A two-electron InN quantum dot in a magnetic field

Two electrons move in a continuous plane with ħω₀ = 1 meV of parabolic confinement and a perpendicular field of 0.2 T. InN is modelled by one band with m* = 0.07, dielectric constant 15 and |g*| = 1.7, taking 1 hartree = 27211.4 meV and μ_B = 0.057884 meV/T as exact. Is the ground state a singlet or a triplet?

Bounds on ε, on energies and on the fields at which levels change order are rounded outwards (lower ones down, upper ones up). Percentages come from the printed bounds.

In meV, ½ħω_c = 0.057884 × 0.2/0.07 = 0.16538, ħω = √(1² + 0.16538²) = 1.0136, and the effective hartree is 27211.4 × 0.07/15² = 8.4658. So the relative motion is p² + r²/4 + λ/r with λ = √(8.4658/1.0136) = 2.8900. If λ/r raises its lowest level of angular momentum m by ε, the energy is 1.0136(2 + m + ε) − 0.16538m, less 1.7 × 0.057884 × 0.2 = 0.01968 for the triplets of odd m. Only m ≥ 0 can win.

In the free state, Bazley gives ε ≥ min(λ/⟨r⟩, 2), and first order ε ≤ λ⟨r⟩/(2m + 1). The tangent 1/r ≥ 3/2a − r²/2a³ leaves an oscillator.
m | ⟨r⟩ | Bazley | a | tangent | first order
0 | √(π/2) | 2.000 | 2 | 2.1675 + 1(√0.2775 − 1), so 1.694 | 3.623
1 | (3/2)√(π/2) | 1.537 | 2.3 | 1.8848 + 2(√0.5249 − 1), so 1.333 | 1.812
2 | (15/8)√(π/2) | 1.229 | 2.7 | 1.6056 + 3(√0.7063 − 1), so 1.126 | 1.359

Now let f be that state times n powers of r. Rayleigh–Ritz gives upper bounds, and the inner projection λ/r ≥ λ|g⟩⟨g|r|g⟩⁻¹⟨g|, on the functions g = (free Hamiltonian − energy)f, gives lower ones.
m | at λ = 0 | simple bounds | n = 8
0 | 2.027 | [4.054, 5.700] | [4.31425, 4.31426]
1 | 2.856 | [4.413, 4.693] | [4.47019, 4.47020]
2 | 3.724 | [4.969, 5.102] | [5.01622, 5.01623]
The tangent at a = 3 puts m = 3 above 5.556 even with the Zeeman term, and rises by about 0.73 for each further m. So the ground state is the m = 0 singlet, with the m = 1 triplet 0.15593 to 0.15595 meV higher. Of the listed m, the simple bounds would leave m = 0 and 1 open.

The first five m have these energies at other fields, where a higher m may lie lower.
B (T) | ħω | λ | m = 0 | m = 1 | m = 2 | m = 3 | m = 4
0 | √(1 + 0²) = 1.000 | 2.910 | [4.267, 4.268] | [4.602, 4.603] | [5.283, 5.284] | [6.096, 6.097] | [6.970, 6.971]
0.05 | √(1 + 0.04135²) = 1.001 | 2.908 | [4.270, 4.271] | [4.559, 4.560] | [5.204, 5.205] | [5.971, 5.972] | [6.810, 6.811]
0.1 | √(1 + 0.08269²) = 1.003 | 2.905 | [4.279, 4.280] | [4.523, 4.524] | [5.134, 5.135] | [5.857, 5.858] | [6.662, 6.663]
0.3 | √(1 + 0.248074²) = 1.03031 | 2.866 | [4.371, 4.372] | [4.442, 4.443] | [4.928, 4.929] | [5.490, 5.491] | [6.175, 6.176]
0.4 | √(1 + 0.3308²) = 1.053 | 2.835 | [4.450, 4.451] | [4.438, 4.439] | [4.870, 4.871] | [5.360, 5.361] | [5.993, 5.994]
0.6 | √(1 + 0.4961²) = 1.116 | 2.754 | [4.664, 4.665] | [4.496, 4.497] | [4.833, 4.834] | [5.194, 5.195] | [5.740, 5.741]

These selected pairs of levels provably change order:
m | n | between (T) | width/upper end | time
0 and 1 | 2 | 0.31 and 0.64 | 52% | 0.34 s
0 and 1 | 3 | 0.38582 and 0.38611 | 0.075% | 0.26 s
0 and 1 | 4 | 0.38592 and 0.38594 | 0.0052% | 0.24 s
1 and 3 | 8 | 1.55594 and 1.55595 | 0.00064% | 0.26 s
1 and 2 | 8 | 1.92367 and 1.92368 | 0.00052% | 0.27 s